Casimir bounds for a Heisenberg magnet in a field on the infinite body-centred cubic lattice

Site i has spin sᵢ and spin vector Sᵢ (ħ = 1), for which its name also stands. Letters name the sites of a cell, subscripts give the cell's coordinates, and H is the sum of h over all translations. Enclose the ground-state energy per cell, e₀, for
  (a) h = a₀₀₀·b₀₀₀ + a₁₀₀·b₀₀₀ + a₀₁₀·b₀₀₀ + a₀₀₁·b₀₀₀ + a₁₁₀·b₀₀₀ + a₁₀₁·b₀₀₀ + a₀₁₁·b₀₀₀ + a₁₁₁·b₀₀₀ − 12(a₀₀₀ᶻ + b₀₀₀ᶻ), with all spins 3/2
  (b) h = a₀₀₀·b₀₀₀ + a₁₀₀·b₀₀₀ + a₀₁₀·b₀₀₀ + a₀₀₁·b₀₀₀ + a₁₁₀·b₀₀₀ + a₁₀₁·b₀₀₀ + a₀₁₁·b₀₀₀ + a₁₁₁·b₀₀₀ − 18(a₀₀₀ᶻ + b₀₀₀ᶻ), with all spins 5/2

(a) Giving each term its own lowest eigenvalue, e₀ ≥ −66. Larger blocks can do better, and the addition of angular momenta solves some of them. Translates of a term count as the same term.

Two groups of sites whose spins add up to p and q have, at total spin S, a scalar product of at least [S(S+1) − p(p+1) − q(q+1)]/2. When a block's field μ equals one of its allowed values of S, S(S+1)/2 − μS is least there. Allowing single bonds to take shares of the field, write h as the sum of the left sides in
  a₁₁₁·b₀₀₀ − 2(b₀₀₀ + a₁₁₁)ᶻ ≥ (6 − 2·(15/4))/2 − 4 = −19/4
  a₀₁₁·b₀₀₀ − (b₀₀₀ + a₀₁₁)ᶻ ≥ (2 − 2·(15/4))/2 − 1 = −15/4
  a₁₀₁·b₀₀₀ − (b₀₀₀ + a₁₀₁)ᶻ ≥ −15/4
  a₀₀₁·b₀₀₀ − (b₀₀₀ + a₀₀₁)ᶻ ≥ −15/4
  a₁₁₀·b₀₀₀ − 2(b₀₀₀ + a₁₁₀)ᶻ ≥ −19/4
  a₀₁₀·b₀₀₀ − 2(b₀₀₀ + a₀₁₀)ᶻ ≥ −19/4
  a₁₀₀·b₀₀₀ − 2(b₀₀₀ + a₁₀₀)ᶻ ≥ −19/4
  a₀₀₀·b₀₀₀ − (a₀₀₀ + b₀₀₀)ᶻ ≥ −15/4
The shared terms add up: −1·2 − 1 − 1 − 1 − 1·2 − 1·2 − 1·2 − 1 = −12 for a₀₀₀ᶻ, b₀₀₀ᶻ. So e₀ ≥ −34.

If the spins of two groups of sites add up to p ≥ q, the scalar product of their spin vectors is at least −q(p + 1). Allowing stars (a site with some of its neighbours), write h as the sum of the left sides in
  (3/4)[a₁₁₁·b₀₀₀ − 2(b₀₀₀ + a₁₁₁)ᶻ] ≥ (3/4)[(6 − 2·(15/4))/2 − 4] = −57/16
  (3/4)[a₀₁₁·b₀₀₀ − 2(b₀₀₀ + a₀₁₁)ᶻ] ≥ −57/16
  (3/4)[a₁₀₁·b₀₀₀ − 2(b₀₀₀ + a₁₀₁)ᶻ] ≥ −57/16
  (3/4)[a₀₀₁·b₀₀₀ − 2(b₀₀₀ + a₀₀₁)ᶻ] ≥ −57/16
  (3/4)[a₁₁₀·b₀₀₀ − 2(b₀₀₀ + a₁₁₀)ᶻ] ≥ −57/16
  (3/4)[a₀₁₀·b₀₀₀ − 2(b₀₀₀ + a₀₁₀)ᶻ] ≥ −57/16
  (3/4)[a₁₀₀·b₀₀₀ − 2(b₀₀₀ + a₁₀₀)ᶻ] ≥ −57/16
  (3/4)[a₀₀₀·b₀₀₀ − 2(a₀₀₀ + b₀₀₀)ᶻ] ≥ −57/16
  (1/4)a₁₁₁·(b₀₀₀ + b₁₀₀ + b₀₁₀ + b₁₁₀ + b₀₀₁ + b₁₀₁ + b₀₁₁ + b₁₁₁) ≥ −(1/4)·(3/2)·13 = −39/8
Here 3/4 + 1/4 = 1 for a₁₁₁·b₀₀₀, a₀₁₁·b₀₀₀, a₁₀₁·b₀₀₀, a₀₀₁·b₀₀₀, a₁₁₀·b₀₀₀, a₀₁₀·b₀₀₀, a₁₀₀·b₀₀₀, a₀₀₀·b₀₀₀; −(3/4)·2 − (3/4)·2 − (3/4)·2 − (3/4)·2 − (3/4)·2 − (3/4)·2 − (3/4)·2 − (3/4)·2 = −12 for a₀₀₀ᶻ, b₀₀₀ᶻ. So e₀ ≥ −267/8 = −33.375.

Allowing bipartite blocks (two groups with every bond between them), write h as the sum of the left sides in
  (a₀₁₁ + a₁₁₁)·(b₀₀₀ + b₀₁₁) − 3(b₀₀₀ + a₀₁₁ + b₀₁₁ + a₁₁₁)ᶻ ≥ (12 − 2·12)/2 − 9 = −15
  (a₀₁₁ + a₁₁₁)·(b₀₁₀ + b₀₀₁) − 3(b₀₁₀ + b₀₀₁ + a₀₁₁ + a₁₁₁)ᶻ ≥ −15
Here −1·6 − 1·6 = −12 for a₀₀₀ᶻ, b₀₀₀ᶻ. So e₀ ≥ −30.

For an upper bound, take coherent spins in a plane that contains the field, with sites a to b at 300°, 60° from the field in every cell. Each bond gives its coupling times sᵢsⱼ times a cosine, and each site its field term with sᵢ times a cosine. Leaving out any zeros, ⟨h⟩ = (9/4)·(−1/2) + (9/4)·(−1/2) + (9/4)·(−1/2) + (9/4)·(−1/2) + (9/4)·(−1/2) + (9/4)·(−1/2) + (9/4)·(−1/2) + (9/4)·(−1/2) − 18·(1/2) − 18·(1/2) = −27.

Hence −30 ≤ e₀ ≤ −27, a gap of 11% of the trial energy's depth below the spectrum's mean (at 0).

(b) Term by term, e₀ ≥ −160.

Allowing single bonds to take shares of the field, write h as the sum of the left sides in
  a₁₁₁·b₀₀₀ − 2(b₀₀₀ + a₁₁₁)ᶻ ≥ (6 − 2·(35/4))/2 − 4 = −39/4
  a₀₁₁·b₀₀₀ − 2(b₀₀₀ + a₀₁₁)ᶻ ≥ −39/4
  a₁₀₁·b₀₀₀ − 2(b₀₀₀ + a₁₀₁)ᶻ ≥ −39/4
  a₀₀₁·b₀₀₀ − 2(b₀₀₀ + a₀₀₁)ᶻ ≥ −39/4
  a₁₁₀·b₀₀₀ − 3(b₀₀₀ + a₁₁₀)ᶻ ≥ (12 − 2·(35/4))/2 − 9 = −47/4
  a₀₁₀·b₀₀₀ − 3(b₀₀₀ + a₀₁₀)ᶻ ≥ −47/4
  a₁₀₀·b₀₀₀ − 2(b₀₀₀ + a₁₀₀)ᶻ ≥ −39/4
  a₀₀₀·b₀₀₀ − 2(a₀₀₀ + b₀₀₀)ᶻ ≥ −39/4
Here −1·2 − 1·2 − 1·2 − 1·2 − 1·3 − 1·3 − 1·2 − 1·2 = −18 for a₀₀₀ᶻ, b₀₀₀ᶻ. So e₀ ≥ −82. Allowing stars gains nothing.

Allowing bipartite blocks, write h as the sum of the left sides in
  (a₁₀₁ + a₁₁₁)·(b₀₀₀ + b₀₀₁) − 4(b₀₀₀ + b₀₀₁ + a₁₀₁ + a₁₁₁)ᶻ ≥ (20 − 2·30)/2 − 16 = −36
  (a₀₀₁ + a₀₁₁)·(b₀₀₀ + b₀₀₁) − 5(b₀₀₀ + a₀₀₁ + b₀₀₁ + a₀₁₁)ᶻ ≥ (30 − 2·30)/2 − 25 = −40
Here −1·8 − 1·10 = −18 for a₀₀₀ᶻ, b₀₀₀ᶻ. So e₀ ≥ −76.

For an upper bound, take coherent spins in a plane that contains the field, with sites a to b at 60°, 300° from the field in every cell. Then ⟨h⟩ = (25/4)·(−1/2) + (25/4)·(−1/2) + (25/4)·(−1/2) + (25/4)·(−1/2) + (25/4)·(−1/2) + (25/4)·(−1/2) + (25/4)·(−1/2) + (25/4)·(−1/2) − 45·(1/2) − 45·(1/2) = −70.

Hence −76 ≤ e₀ ≤ −70, a gap of 8.6% of the trial energy's depth below the spectrum's mean (at 0).